The hyperfine ground state of an organic radical with 14 nuclei

A spin 1/2, S₁, has H = Σ A S₁·I (model values, MHz) with 1 × ¹³C (I = 1/2, A = 60), 4 × ¹H (I = 1/2, A = 3) and 9 × ²H (I = 1, A = −20). Bound the lowest energy E₀.

Bounds are rounded outwards (lower ones down, upper ones up), term by term in the sums for δ. Errors come from the printed bounds.

E₀ is at least the sum of the minima of H's parts, and for spins a ≤ b a dot product lies between −a(b+1) and ab. Nucleus by nucleus, E₀ ≥ −60×(1/2)×(1/2 + 1) − 4×3×(1/2)×(1/2 + 1) − 9×20×(1/2)×1 = −144.

Call the groups' total spins S₂ to S₄. A star of bonds has no sign problem, so by Perron–Frobenius the ground state has each at its largest size, K = 1/2 for S₂, 4×1/2 = 2 for S₃ and 9×1 = 9 for S₄. Lieb–Mattis gives its total spin, S = |1/2 + 2 − 9 − 1/2| = 7. The collinear state gives E₀ ≤ −(1/2)×(60×1/2 + 3×2 + 20×9) = −108, and group by group E₀ ≥ −60×(1/2)×(1/2 + 1) − 3×(1/2)×(2 + 1) − 20×(1/2)×9 = −139.5.

Slice the couplings into nested layers, each with one coupling to a sum of spins S(…):
  57 S₁·S₂ ≥ −57×(1/2)×(1/2 + 1) = −42.75
  3 S₁·S(2,3) ≥ −3×(1/2)×(5/2 + 1) = −5.25
  −20 S₁·S₄ ≥ −20×(1/2)×9 = −90
So E₀ ≥ −138.

The negative couplings give at least −90, and the positive ones can be treated better. For spin 1/2 and A > 0 the ground state has every group up and the central spin down, mixed with single flip-flops. Its energy is −ΣAK/2 − δ, where the secular equation reads δ = Σ A²K/(2ΣAK + 2δ − A). Here 2ΣAK = 72 and A²K = 60²×1/2 = 1800, 3²×2 = 18. The right side falls with δ, so upper and lower bounds alternate, starting from half the largest A:
  δ ≤ 30 gives δ ≥ 1800/72 + 18/129 ≥ 25 + 0.13 = 25.13
  δ ≥ 25.13 gives δ ≤ 1800/62.26 + 18/119.26 ≤ 28.92 + 0.16 = 29.08
  δ ≤ 29.08 gives δ ≥ 1800/70.16 + 18/127.16 ≥ 25.655 + 0.141 = 25.796
  δ ≥ 25.796 gives δ ≤ 1800/63.592 + 18/120.592 ≤ 28.306 + 0.15 = 28.456
So E₀ ≥ −90 − (72/4 + 28.456) = −136.456.

From above, couple spins of sizes a and b to c (a ⊗ b → c), step by step. In a coupled state Sᵢ acts as gᵢS(X) (projection theorem), with g = 1 at first. Joining X to Y adds the energy G times the product S(X)·S(Y), where G = Σ A gᵢgⱼ over the bonds between them:
  Align S(1,4) to 19/2: g = 1/19 for spin 1/2 and 18/19 for spin 9, inner bonds −20×4.5 = −90.
  Align S(2,3) to 5/2: g = 1/5 for spin 1/2 and 4/5 for spin 2.
  S(1,4) with S(2,3), 19/2 ⊗ 5/2 → 7: product (56 − 99.75 − 8.75)/2 = −26.25, G = 60×(1/19)×(1/5) + 3×(1/19)×(4/5) = 72/95, energy −378/19.
So E₀ ≤ −90 − 378/19 = −2088/19, with S = 7.

Diagonalizing 19 states certifies −114.233 ≤ E₀ ≤ −114.232 MHz. Measured from the upper end, and relative to the 6.232 that it gains below the collinear state, the errors are 478% for nuclei, 405% for groups, 381% for layers, 357% for δ and 70% for the coupled state. At total Sᶻ = 7, ⟨Sᶻ⟩ ≈ 0.448 for S₁, −0.418 for S₂, −1.750 for S₃ and 8.720 for S₄.